Five strictly correlated dipoles in an exponential dot with a dome-shaped core

In the continuous plane, five dipoles have a density ρ that is the sum of a part ∝ √(1 − r²/4) for r < 2, holding 2, and a part ∝ exp(−r), holding 3. Pairs at distance d repel with w = 1/d³. V is the least mean repulsion of any plan, a joint distribution of the 5 positions with density ρ.

Bounds on V are rounded outwards (lower ones down, upper ones up), and percentages come from the printed numbers unless stated otherwise.

A first bound uses only ∫r²ρ = 2·1.6 + 3·6 = 21.2. As Σ_{i<j} d² = 5Σ|r_i|² − |Σr_i|², the mean d² of the 10 pairs is at most (1/2)·21.2 = 10.6, and since w is falling and convex in d², V is at least 10 times w at that d²: V ≥ 0.28.

Upper bounds. The mean number N(r) within r is 1, 2, … at r = 0.784, 1.20, 1.60, 2.29. Cut ρ into 2000 thin annuli of equal weight, deal them into 400 equally likely configurations, optimize each one's angles and rotate it at random. Placing dipoles at N(r) = t, 1 + t, 2 + t, … for 0 < t < 1 gives V ≤ 1.3100, the zigzag t, 2 − t, 2 + t, 4 − t, 4 + t gives 1.1730, and annealing the deal gives 1.1533 (4 s).

Lower bounds. Suppose w ≥ g = u(r) + u(r′) + Σ_{l≤L} K_l(r, r′) cos lθ at all radii and mutual angles θ, where each kernel K_l is positive semidefinite. Summed over all pairs and self-pairs, its term is a sum of squared multipole moments, which average at least those of ρ (zero for l > 0). So V ≥ 4∫ρu + ½∬ρρK₀ − ½Σ∫ρK_l(r, r). A semidefinite program finds g in 18 radial splines, and interval arithmetic checks it everywhere, lowering it slightly where needed. Gaps to the best plan are relative to its repulsion:
L | unknowns | V ≥ | gap | time | g at r = r′ = 1.4
0 | 171 | 0.6921 | 40% | 5 s | 0.0456
1 | 342 | 1.0886 | 5.6% | 8 s | 0.1224 + 0.1220 cos θ
2 | 513 | 1.1492 | 0.36% | 9 s | 0.1862 + 0.1979 cos θ + 0.0573 cos 2θ
3 | 684 | 1.1494 | 0.34% | 10 s | 0.1875 + 0.1983 cos θ + 0.0587 cos 2θ + 0.0025 cos 3θ
4 | 855 | 1.1495 | 0.33% | 14 s | 0.1875 + 0.1986 cos θ + 0.0587 cos 2θ + 0.0022 cos 3θ
Terms of g under 0.00005 in size are left out.

So 1.1495 ≤ V ≤ 1.1533. What follows is uncertified. In the best plan, multipole fluctuations account for 6% of the unrounded gap (l = 0), 7% (l = 1), 3% (l = 2) and 4% (l = 4). The rest is any other l, w − g on the plan's pairs, and discretization.

The bound's derivative approximates the Kantorovich potential v = δV/δρ; a trap −v would balance the repulsion. The last three columns are averages over the best plan, for a dipole at r and for the count within r:
r | N(r) | ρ | v − v(4.4) | outward force | distance to nearest neighbour | count's variance
0.32 | 0.20 | 0.58 | 1.55 | 0.62 | 1.5 | 0.16
0.58 | 0.59 | 0.50 | 1.35 | 0.86 | 1.5 | 0.24
0.82 | 1.08 | 0.43 | 1.14 | 0.90 | 1.5 | 0.07
1 | 1.49 | 0.38 | 0.977 | 0.88 | 1.5 | 0.27
1.2 | 1.99 | 0.33 | 0.806 | 0.82 | 1.5 | 0.37
1.4 | 2.50 | 0.29 | 0.651 | 0.73 | 1.6 | 0.37
1.6 | 2.99 | 0.24 | 0.518 | 0.62 | 1.6 | 0.06
1.8 | 3.45 | 0.18 | 0.407 | 0.50 | 1.8 | 0.29
2.2 | 3.94 | 0.053 | 0.250 | 0.31 | 2.0 | 0.29
3 | 4.40 | 0.024 | 0.0880 | 0.12 | 2.6 | 0.25
4.4 | 4.80 | 0.0059 | 0 | 0.030 | 3.9 | 0.16

How closely the rounded series for g follow w at r = r′ = 1.4 (rounded and not yet lowered, they can slightly exceed it):
θ | w | L = 1 | L = 2 | L = 4
15° | 20.4849 | 0.2402 | 0.4270 | 0.4317
30° | 2.6275 | 0.2281 | 0.3862 | 0.3888
45° | 0.8128 | 0.2087 | 0.3261 | 0.3264
60° | 0.3644 | 0.1834 | 0.2565 | 0.2553
75° | 0.2019 | 0.1540 | 0.1878 | 0.1865
90° | 0.1288 | 0.1224 | 0.1289 | 0.1288
105° | 0.0912 | 0.0908 | 0.0854 | 0.0868
120° | 0.0701 | 0.0614 | 0.0586 | 0.0611
150° | 0.0505 | 0.0167 | 0.0435 | 0.0449
180° | 0.0456 | 0.0004 | 0.0456 | 0.0454

Each program's dual is a relaxed pair distribution. In any plan 5 + 2⟨Σ_{i<j} cos lθ⟩ is a mean square, but these distributions need to keep it nonnegative only for l ≤ L:
l | L = 1 | L = 2 | L = 4 | plan
1 | 0.3 | 1.0 | 1.0 | 1.0
2 | −8 | 0.7 | 0.7 | 0.7
3 | 15 | 1.9 | 1.9 | 0.9
4 | 11 | 16 | 16 | 17
5 | −4 | 3 | 1.1 | 1.0
6 | 6 | 3 | 2.6 | 4

Some of the plan's configurations, as radii and angles from the outermost, with their repulsion before rounding:
2.1 at 0°, 1.7 at 91°, 1.5 at 271°, 1.3 at 180°, 0.22 at 18°: repulsion 1.26
2.8 at 0°, 1.8 at 94°, 1.4 at 274°, 1.1 at 180°, 0.40 at 20°: repulsion 1.20
3.4 at 0°, 1.9 at 98°, 1.3 at 278°, 1.0 at 181°, 0.53 at 24°: repulsion 1.14
4.2 at 0°, 2.0 at 103°, 1.3 at 283°, 0.90 at 183°, 0.64 at 30°: repulsion 1.10
6.1 at 0°, 2.0 at 109°, 1.3 at 289°, 0.80 at 188°, 0.74 at 32°: repulsion 1.08